Choosing N-representability conditions beyond P, Q and G: 7 electrons in 6 orbitals of the aminoxyl radical with its N–H4 bond stretched to 2.35 Å

The aminoxyl radical (H₂NO, SMILES N[O]), with its N–H4 bond stretched from 1.02 to 2.35 Å. Bond lengths in Å: N–O 1.28; N–H3 1.02. We keep 7 electrons in 6 atom-centred combinations of ROHF/cc-pVDZ orbitals of the doublet, and freeze the other 10. They are 1 = sp(N→H3), 2 = s(H3), 3 = sp(N), 4 = p(N), 5 = p(O), 6 = s(H4).

H = Σ h_pq E_pq + ½ Σ (pq|rs)(E_pq E_rs − δ_qr E_ps), where E_pq = a_p†a_q + b_p†b_q, and a and b annihilate up and down electrons. Our bounds are for this finite model, defined by these rounded integrals, with h_pq = h_qp, (pq|rs) = (qp|rs) = (rs|pq) and all others zero. Repulsion integrals under 2 were replaced by their mean field. All energies are in millihartree.
h11 = −3801, h22 = −2529, h33 = −3612, h44 = −3462, h55 = −2506, h66 = −1747, h12 = −434, h13 = −169, h14 = 4, h16 = −7, h23 = −141, h24 = 2, h26 = −11, h34 = 12, h36 = −35, h45 = −84, h46 = −1, h56 = −2
(11|11) = 975, (11|22) = 535, (11|33) = 653, (11|44) = 721, (11|55) = 357, (11|66) = 207, (22|22) = 770, (22|33) = 373, (22|44) = 406, (22|55) = 255, (22|66) = 170, (33|33) = 809, (33|44) = 657, (33|55) = 332, (33|66) = 258, (44|44) = 729, (44|55) = 374, (44|66) = 217, (55|55) = 800, (55|66) = 165, (66|66) = 630
(12|12) = 20, (13|13) = 48, (14|14) = 74, (23|23) = 11, (24|24) = 6, (34|34) = 84, (36|36) = 2, (45|45) = 6
(11|12) = 12, (11|13) = 37, (11|16) = 9, (11|26) = −3, (11|36) = −7, (11|45) = −19, (11|46) = 6, (22|12) = 41, (22|13) = 26, (22|16) = 3, (22|23) = −42, (22|26) = −5, (22|45) = −5, (22|46) = 2, (33|12) = −22, (33|13) = 6, (33|16) = 2, (33|23) = 35, (33|36) = −3, (33|45) = −18, (33|46) = 2, (44|12) = −10, (44|13) = 15, (44|16) = 5, (44|23) = 17, (44|26) = −2, (44|36) = −5, (44|45) = −13, (44|46) = 5, (55|12) = −6, (55|13) = −22, (55|16) = 3, (55|23) = 9, (55|36) = −2, (55|45) = −14, (55|46) = 2, (66|12) = −2, (66|13) = −3, (66|14) = −3, (66|23) = 11, (66|24) = −2, (66|34) = −11, (66|36) = −5
(12|13) = 6, (12|23) = −6, (13|23) = −9, (13|45) = −5, (14|15) = −5, (14|24) = 4, (14|34) = 40, (14|35) = −5, (15|34) = −5, (24|34) = 7, (34|35) = −7

How cheaply can we bound the energy E of the lowest doublet to within 0.2? The variational 2-RDM (two-electron reduced density matrix) lower bound, or bootstrap, is a semidefinite program. Its unknowns are the one- and two-body moments (expectation values), and it minimizes ⟨H⟩ under conditions that the true state meets. The moments that it finds, the minimizer, need not be those of any state. They can be taken real, and averaged over spin rotations. For an open shell, averaging over rotations makes the program smaller but the bound weaker. We start with the sum rules ⟨N⟩ = 7, ⟨E_pq N⟩ = 7⟨E_pq⟩ and ⟨S²⟩ = ¾, and with ⟨O†O⟩ ≥ 0 for every O that removes two electrons (the P condition), adds two (Q) or moves one (G). At each step we try further conditions, going on to larger ones, up to a limit, if none gains much. We shortlist them by their results, and from that list keep the cheapest that meets the target, or else the cheapest that gains at least two thirds as much as the best.

For orbital 1, say, α1 = a1†a1, β1 = b1†b1, α1′ = 1 − α1, n1 = E11, m1 = 2 − n1, q1 = n1 − 1, S1 is its spin, and z1 and s1 project on zero and single occupation. A configuration lists the number of electrons in each orbital. The upper bound comes from a trial state, here the lowest doublet eigenvector, at −13650.623. Its main configurations, with their weights rounded down, are 112111 40.6%, 202111 23.4%, 112021 9.8%, 022111 8.1%, 202021 7.3%, 112201 3.9%. Numbers are computed in floating point unless they are called proved. Proved bounds are rounded outwards. Unproved energies and gains can be off by 1 in their last digit, as we round them so that they add up. Working uses the printed numbers, an expectation value given without working uses the unrounded moments, and a 0 may be a small number rounded.

Step 1. P, Q and G give −13656.108, which leaves a gap of 5.485. We show a few of the moments, rounded, in units of 10⁻⁴. We mostly pick ones that differ a lot from the trial state's, or that a test below depends on.
moment | meaning | trial state | minimizer
S1·S2 | spin correlation of sp(N→H3) and s(H3) | −4144 | −4205
S1·S4 | spin correlation of sp(N→H3) and p(N) | 175 | 308
S2·S4 | spin correlation of s(H3) and p(N) | −186 | −310
S4·S6 | spin correlation of p(N) and s(H4) | −9 | −194
S5·S6 | spin correlation of p(O) and s(H4) | 5 | 165
E63 | an electron from sp(N) to s(H4) | 1222 | 1379
E41E43 | electrons from sp(N→H3) to p(N) and from sp(N) to p(N) | −65 | −170
Against the trial state, the minimizer changes the terms of H that move no electrons by −3.91. Among the others, it saves most on moving an electron from sp(N) to s(H4) (−1.94), then two electrons from sp(N→H3) and sp(N) to p(N) (−0.84), then an electron from sp(N) to sp(N→H3) (−0.79).

To find the numbered tests, we scan thousands of simple inequalities at the minimizer, and pick a few that it breaks, favouring short ones with a large estimated gain. For contrast, we sometimes add one that it meets.

Erdahl's T1 condition is ⟨O†O + OO†⟩ ≥ 0 for any sum O of products of three annihilators. The three-body terms cancel.
(1) This tests the amplitude for moving two electrons from sp(N→H3) and p(N) to s(H3) and p(O) with the T1 operators u = a1a2b4, v = b1a2a4 and w = a2b2a5, writing (u,v) for ⟨u†v + vu†⟩.
(u,u) = ⟨α1α2β4 + α1′α2′β4′⟩ = ⟨¼ + ¼ q1q2 + ¼ q1q4 + ¼ q2q4 + ⅓ S1·S2 − ⅓ S1·S4 − ⅓ S2·S4⟩ = 2500 + ¼(−4355) + ¼(−518) + ¼(514) + ⅓(−4205) − ⅓(308) − ⅓(−310) = 9.25
(v,v) = ⟨β1α2α4 + β1′α2′α4′⟩ = ⟨¼ + ¼ q1q2 + ¼ q1q4 + ¼ q2q4 − ⅓ S1·S2 − ⅓ S1·S4 + ⅓ S2·S4⟩ = 2500 + ¼(−4355) + ¼(−518) + ¼(514) − ⅓(−4205) − ⅓(308) + ⅓(−310) ≈ 2606
(w,w) = ⟨α2β2α5 + α2′β2′α5′⟩ = ⟨½ − ½ s2 + ½ q2q5⟩ = 5000 − ½(5628) + ½(−530) = 1921
(u,v) = ⟨−a1†b4†b1a4⟩ = ⟨⅔ S1·S4⟩ = ⅔(308) ≈ 205
(u,w) = ⟨a5†b2†b4a1⟩ = ⟨⅙ E21E54 + ⅓ E51E24⟩ = ⅙(7518) + ⅓(−4018) ≈ −86
(v,w) = ⟨−a5†b2†b1a4⟩ = ⟨−⅓ E21E54 − ⅙ E51E24⟩ = −⅓(7518) − ⅙(−4018) ≈ −1836
For O = 20u − 3v − 2w, (O,O) = 400(9.25) + 9(2606) + 4(1921) − 120(205) − 80(−86) + 12(−1836) = −4914, which is impossible. The trial state gives 5175.

T2 is like T1, but for products of a creator followed by two annihilators. Braces limit O to some orbitals. Three sets in braces give the orbitals for each of O's three factors. Doublet or quartet limits O to that spin. We can ask that a few orbitals have a positive reduced density matrix, with only the electron numbers and spins that the other orbitals can complete. Its higher moments are new unknowns, shared with any other condition on those orbitals.
A condition's cost is its number of Lagrange multipliers: one for an equation or inequality, and r(r + 1)/2 for each spin block with r rows, which makes 2034 for P, Q and G. Its least eigenvalue is that of its matrix at the current minimizer, in the moments' units, with a row for each distinct product of operators. Its gain is the rise in the bound when we add it and solve again. A density matrix has a row for each allowed state. Higher moments are chosen to make the least eigenvalue as large as possible, even where kept conditions share them.
To search for good orbitals for a type of condition, we estimate the gains of many choices, solve with up to three of the most promising, and list the best. Other candidates may just take the orbitals of a numbered test. In all we solve with 14 conditions, and list 6.
condition | cost | least eigenvalue | gain
T2 on {3,6} | 39 | −2.9 | 0.002
density matrix of {1,2,3} | 104 | −1.9 | 0.657
doublet T2 on {4,5}†{1}{1,2,3,6} | 105 | −35 | 0.645
quartet T1 | 210 | −27 | 0.220
T1 on {1,2,3,6} | 220 | −37 | 1.145
T1 on {1,2,4,5} | 220 | −33 | 0.490
We keep T1 on {1,2,3,6}, and the gap falls to 4.340.

Step 2.
moment | meaning | trial state | minimizer
S1·S2 | spin correlation of sp(N→H3) and s(H3) | −4144 | −4206
S1·S4 | spin correlation of sp(N→H3) and p(N) | 175 | 284
S4·S6 | spin correlation of p(N) and s(H4) | −9 | −130
S5·S6 | spin correlation of p(O) and s(H4) | 5 | 108
E63 | an electron from sp(N) to s(H4) | 1222 | 1349

(2) This tests the spins and occupations of sp(N→H3), s(H3) and p(N) with the T1 operators u = a1a2b4 and v = b1a2a4.
(u,u) = ⟨α1α2β4 + α1′α2′β4′⟩ = ⟨¼ + ¼ q1q2 + ¼ q1q4 + ¼ q2q4 + ⅓ S1·S2 − ⅓ S1·S4 − ⅓ S2·S4⟩ = 2500 + ¼(−4350) + ¼(−509) + ¼(488) + ⅓(−4206) − ⅓(284) − ⅓(−277) ≈ 2.9
(v,v) = ⟨β1α2α4 + β1′α2′α4′⟩ = ⟨¼ + ¼ q1q2 + ¼ q1q4 + ¼ q2q4 − ⅓ S1·S2 − ⅓ S1·S4 + ⅓ S2·S4⟩ = 2500 + ¼(−4350) + ¼(−509) + ¼(488) − ⅓(−4206) − ⅓(284) + ⅓(−277) ≈ 2622
(u,v) = ⟨−a1†b4†b1a4⟩ = ⟨⅔ S1·S4⟩ = ⅔(284) ≈ 189
For O = 15u − v, (O,O) = 225(2.9) + 2622 − 30(189) = −2395.5, which is impossible. The trial state gives 2509. Mixing in 2395.5/4904.5 ≈ 49% of the trial state would repair it, so alone it can close at most that much of the gap.

T2′ extends T2 by letting each of its two squares add its own single annihilators, on any of the same orbitals, to O. The stability condition is ⟨[O†, [H, O]]⟩ ≥ 0 for every combination O of the E_pq, which keeps N and S and so can't lower the energy.
We solve with 27 conditions, and list 12. From a long list like this one we also drop some at random, but never the best of all.
condition | cost | least eigenvalue | gain
(2) alone | 1 | – | 0.120
(2) with any coefficients | 3 | −11 | 0.120
quartet T1 on {1,2,4,5,6} | 55 | −18 | 0.103
T2′ on {4,5}†{1}{2} | 81 | −30 | 0.248
density matrix of {1,2,3} | 104 | −0.48 | 0.185
T1 on {1,5}{1,2,4}{2,4,5} | 181 | −37 | 0.477
doublet T2 on {1,2}†{4,5}{1,2,6} | 300 | −40 | 0.594
T1 on {1,2,5}{1,4,6}{1,4,5,6} | 616 | −62 | 0.751
doublet T2 on {1,2,6}†{4,5}{1,2,6} | 666 | −43 | 0.693
stability condition | 666 | – | 0.000
T2′ on {1,2,4,5}†{1,2}{1,4} | 744 | −42 | 0.629
T1 on {1,2,3,4,5} | 875 | −46 | 1.449
We keep T1 on {1,2,3,4,5}, and the gap falls to 2.891.

Step 3.
moment | meaning | trial state | minimizer
S3·S6 | spin correlation of sp(N) and s(H4) | −3 | −72
S5·S6 | spin correlation of p(O) and s(H4) | 5 | 63
E63 | an electron from sp(N) to s(H4) | 1222 | 1359
E64n6 | an electron from p(N) to s(H4), times electrons in s(H4) | −132 | −255
E54E65 | electrons from p(N) to p(O) and from p(O) to s(H4) | 381 | 656

(3) This tests the amplitude for moving an electron from p(N) to s(H4) with the T1 operators u = a4a5b6, v = a4a6b6 and w = a5a6b6.
(u,u) = ⟨α4α5β6 + α4′α5′β6′⟩ = ⟨¼ + ¼ q4q5 + ¼ q4q6 + ¼ q5q6 + ⅓ S4·S5 − ⅓ S4·S6 − ⅓ S5·S6⟩ = 20
(v,v) = ⟨α4α6β6 + α4′α6′β6′⟩ = ⟨½ − ½ s6 + ½ q4q6⟩ = 111
(w,w) = ⟨α5α6β6 + α5′α6′β6′⟩ = ⟨½ − ½ s6 + ½ q5q6⟩ = 91
(u,v) = ⟨−a6†a5 + a6†a5α4 + a6†a5β6⟩ = ⟨−⅓ E65 + ½ E65n6 + ⅙ E65q4 − ⅙ E45E64⟩ = 57
(u,w) = ⟨a6†a4 − a6†a4α5 − a6†a4β6⟩ = ⟨⅓ E64 − ½ E64n6 − ⅙ E64q5 + ⅙ E54E65⟩ = 66
(v,w) = ⟨−a5†a4 + a5†a4α6 + a5†a4β6⟩ = ⟨½ E54q6⟩ = 37
For O = 3u − v − w, (O,O) = 9(20) + 111 + 91 − 6(57) − 6(66) + 2(37) = −282, which is impossible. The trial state gives 301.

We solve with 17 conditions, and list 8.
condition | cost | least eigenvalue | gain
(3) for every choice of orbitals | 120 | – | 0.048
quartet T1 | 210 | −19 | 0.081
T2 on {4,5,6} | 423 | −67 | 0.091
doublet T2 on {1,3,4,5,6}†{5,6}{4,5,6} | 820 | −79 | 0.145
T1 on {2,3,4,5,6} | 875 | −83 | 0.347
T1 on {1,2,4,5,6} | 875 | −81 | 0.290
density matrices of {1,2,3,4} and {1,2,3,5} | 1692 | −0.49 | 1.189
quartet T2 on {1,2,3,4}†{1,3,4,5,6}{2,3,4,5,6} | 1830 | −21 | 0.833
We keep the density matrices of {1,2,3,4} and {1,2,3,5}, and the gap falls to 1.702.

Step 4.
moment | meaning | trial state | minimizer
S3·S6 | spin correlation of sp(N) and s(H4) | −3 | −56
S5·S6 | spin correlation of p(O) and s(H4) | 5 | 88
E13 | an electron from sp(N) to sp(N→H3) | 73 | 89
E63 | an electron from sp(N) to s(H4) | 1222 | 1322
E64n6 | an electron from p(N) to s(H4), times electrons in s(H4) | −132 | −221
Against the trial state, the minimizer changes the terms of H that move no electrons by −0.13. Among the others, it saves most on moving an electron from sp(N) to s(H4) (−1.25), then an electron from sp(N) to sp(N→H3) (−0.67), then an electron from p(N) to s(H4) (−0.49).

(4) This tests the amplitude for moving an electron from p(N) to s(H4) with the T1 operators u = a4a5b6 and v = a5a6b6.
(u,u) = ⟨α4α5β6 + α4′α5′β6′⟩ = ⟨¼ + ¼ q4q5 + ¼ q4q6 + ¼ q5q6 + ⅓ S4·S5 − ⅓ S4·S6 − ⅓ S5·S6⟩ = 2500 + ¼(−2562) + ¼(8) + ¼(−33) + ⅓(−5492) − ⅓(−33) − ⅓(88) = 4.25
(v,v) = ⟨α5α6β6 + α5′α6′β6′⟩ = ⟨½ − ½ s6 + ½ q5q6⟩ = 5000 − ½(9794) + ½(−33) = 86.5
(u,v) = ⟨a6†a4 − a6†a4α5 − a6†a4β6⟩ = ⟨⅓ E64 − ½ E64n6 − ⅙ E64q5 + ⅙ E54E65⟩ = ⅓(−533) − ½(−221) − ⅙(−106) + ⅙(587) ≈ 48
For O = 3u − v, (O,O) = 9(4.25) + 86.5 − 6(48) ≈ −163, which is impossible. The trial state gives 171. So alone it can close at most 163/334 ≈ 49% of the gap.

(5) An odd number of electrons in sp(N), p(N), p(O) and s(H4) leaves a net spin. With Y = m3 − q4 − q5 − q6 and T = S3 − S4 − S5 + S6, Y + 2Tz is odd, so its square is at least 1, and averaging over rotations gives 3Y² + 4T² ≥ 3.
⟨Y²⟩ = ⟨3 + m3 + 2 z3 − s4 − s5 − s6 − 2 m3q4 − 2 m3q5 − 2 m3q6 + 2 q4q5 + 2 q4q6 + 2 q5q6⟩ = 72
⟨T²⟩ = ⟨¾ s3 + ¾ s4 + ¾ s5 + ¾ s6 − 2 S3·S4 − 2 S3·S5 + 2 S3·S6 + 2 S4·S5 − 2 S4·S6 − 2 S5·S6⟩ = 7340
⟨3Y² + 4T² − 3⟩ = 3(72) + 4(7340) − 30000 = −424, which is impossible. The trial state gives 306.

We solve with 11 conditions, and list 7.
condition | cost | least eigenvalue | gain
(4) alone | 1 | – | 0.029
T1 on {4,5,6} | 37 | −60 | 0.090
T1 on {5,6}{3,4,5}{2,3,5,6} | 423 | −66 | 0.314
density matrix of {3,4,5,6} | 846 | −2.5 | 0.372
density matrix of {2,3,4,6} | 846 | −0.68 | 0.492
T1 on {2,3,4,5,6} | 875 | −73 | 0.356
quartet T2 on {1,2,3,4}†{1,3,4,5,6}{2,3,4,5,6} | 1830 | −16 | 0.121
We keep the density matrix of {2,3,4,6}, and the gap falls to 1.210.

Step 5. The unit is now 10⁻⁵.
moment | meaning | trial state | minimizer
S1·S6 | spin correlation of sp(N→H3) and s(H4) | −179 | −582
S5·S6 | spin correlation of p(O) and s(H4) | 55 | 606
E13 | an electron from sp(N) to sp(N→H3) | 733 | 839
E63 | an electron from sp(N) to s(H4) | 12217 | 12690
E45E64 | electrons from p(O) to p(N) and from p(N) to s(H4) | −4174 | −5546

(6) This tests the amplitude for moving an electron from p(O) to s(H4) with the T1 operators u = a4a5b6, v = a4a5b5, w = a4a6b6 and x = a5a6b6.
(u,u) = ⟨α4α5β6 + α4′α5′β6′⟩ = ⟨¼ + ¼ q4q5 + ¼ q4q6 + ¼ q5q6 + ⅓ S4·S5 − ⅓ S4·S6 − ⅓ S5·S6⟩ = 128
(v,v) = ⟨α4α5β5 + α4′α5′β5′⟩ = ⟨½ − ½ s5 + ½ q4q5⟩ = 319
(w,w) = ⟨α4α6β6 + α4′α6′β6′⟩ = ⟨½ − ½ s6 + ½ q4q6⟩ = 970
(x,x) = ⟨α5α6β6 + α5′α6′β6′⟩ = ⟨½ − ½ s6 + ½ q5q6⟩ = 889
(u,v) = ⟨−b6†b5 + b6†b5α4 + b6†b5α5⟩ = ⟨⅓ E65 − ½ E65m5 + ⅓ E65q4 + ⅙ E45E64⟩ = −119
(u,w) = ⟨−a6†a5 + a6†a5α4 + a6†a5β6⟩ = ⟨−⅓ E65 + ½ E65n6 + ⅙ E65q4 − ⅙ E45E64⟩ = 424
(u,x) = ⟨a6†a4 − a6†a4α5 − a6†a4β6⟩ = ⟨⅓ E64 − ½ E64n6 − ⅙ E64q5 + ⅙ E54E65⟩ = 401
(v,w) = ⟨a6†b6†b5a5⟩ = ⟨½ E65²⟩ = 13
(v,x) = ⟨−a6†b6†b5a4⟩ = ⟨−½ E64E65⟩ = 41
(w,x) = ⟨−a5†a4 + a5†a4α6 + a5†a4β6⟩ = ⟨½ E54q6⟩ = 237
For O = 4u + v − w − x, (O,O) = 16(128) + 319 + 970 + 889 + 8(−119) − 8(424) − 8(401) − 2(13) − 2(41) + 2(237) = −2960, which is impossible. The trial state gives 4048.

(7) Let T = S1 + S2, the spin of sp(N→H3) and s(H3), and R = S − T. They must couple to spin ½, so T·S = ½(S² + T² − R²) is 0 if T² = 0, and otherwise has these ranges: T² = ¾, −¼ to ¾; T² = 2, −½ to 1. So T² + 3 T·S ≥ 0.
⟨T²⟩ = ⟨¾ s1 + ¾ s2 + 2 S1·S2⟩ = ¾(55541) + ¾(55592) + 2(−41424) ≈ 502
⟨T·R⟩ = ⟨S1·S3 + S1·S4 + S1·S5 + S1·S6 + S2·S3 + S2·S4 + S2·S5 + S2·S6⟩ = −13 + 1831 + (−1949) + (−582) + (−48) + (−1948) + 1799 + 269 = −641
With T·S = T² + T·R, ⟨T² + 3 T·S⟩ = ⟨4 T² + 3 T·R⟩ = 4(502) + 3(−641) = 85, so it holds. The trial state gives 780.

We solve with 12 conditions, and list 8.
condition | cost | least eigenvalue | gain
T1 on {4,5}{5,6}{5,6} | 22 | −339 | 0.037
T1 on {4,5,6} | 37 | −369 | 0.037
quartet T1 | 210 | −189 | 0.045
T2 on {4,5,6} | 423 | −479 | 0.037
T1 on {1,6}{2,5,6}{1,3,4,6} | 606 | −476 | 0.113
stability condition | 666 | – | 0.000
T2′ on {1,2,3,4,5,6}†{2,5,6}{2,5,6} | 2382 | −83 | 0.234
all of T1 | 2695 | −789 | 0.400
We keep all of T1, and the gap falls to 0.810.

Step 6. The unit is now 10⁻⁴.
moment | meaning | trial state | minimizer
S1·S6 | spin correlation of sp(N→H3) and s(H4) | −18 | −45
S2·S6 | spin correlation of s(H3) and s(H4) | 18 | 43
S5·S6 | spin correlation of p(O) and s(H4) | 5 | −8
E13 | an electron from sp(N) to sp(N→H3) | 73 | 86
E63 | an electron from sp(N) to s(H4) | 1222 | 1268

We solve with 11 conditions, and list 8.
condition | cost | least eigenvalue | gain
density matrices of {1,2,6}, {1,4,5}, {2,4,5} and {4,5,6} | 416 | −0.44 | 0.129
T2 on {4,5,6} | 423 | −0.72 | 0.000
T2′ on {1,2,3,4,5,6}†{2,5,6}{2,5,6} | 2382 | −2.8 | 0.102
quartet T2 on {1,2,3,4,5}†{1,3,4,5,6}{2,3,4,5,6} | 2850 | −6.6 | 0.170
T2′ on {1,3,4,5}†{2,4,5}{1,2,3,4,5} | 5131 | −14 | 0.191
T2′ on {1,2,3,5}†{1,2,3,5}{2,3,4,5} | 6073 | −12 | 0.240
T2 on {1,2,3,4,5} | 9150 | −9.6 | 0.228
all of T2 | 27531 | −19 | 0.592
The last addition has cut the gain of T2 on {4,5,6} from 0.037 to 0.000. We keep all of T2, and the gap falls to 0.218.

We stop here, as the conditions have grown too costly.

These six additions cost 33859, and fall short of the target. Leaving out each addition in turn would lose 0.000, 0.000, 0.127, 0.078, 0.009 and 0.592. For comparison, P, Q and G would leave 1.967 with all of T1 at a cost of 2695, or 0.116 with all of T2′ at a cost of 30201.

For the member of the multiplet with Sz = S, which S₊ annihilates, instead of the average over rotations, P, Q and G alone would cost 5772 and leave an energy gap of 3.751.

For the conditions that we kept, the Lagrange multipliers write H as a constant plus terms with nonnegative expectation values (a sum-of-squares certificate, too long to print). Rounding them and the trial state, checking in exact arithmetic and rounding the result outwards proves −13650.842 ≤ E ≤ −13650.622.
Evaluating the certificate in the trial state shows where the remaining gap is, rounded so as to add up: 0.006 in P, 0.008 in Q, 0.036 in G, 0.021 in the density matrices of {1,2,3,4} and {1,2,3,5}, 0.015 in the density matrix of {2,3,4,6}, 0.011 in all of T1 and 0.121 in all of T2. The other conditions have under 0.001 each.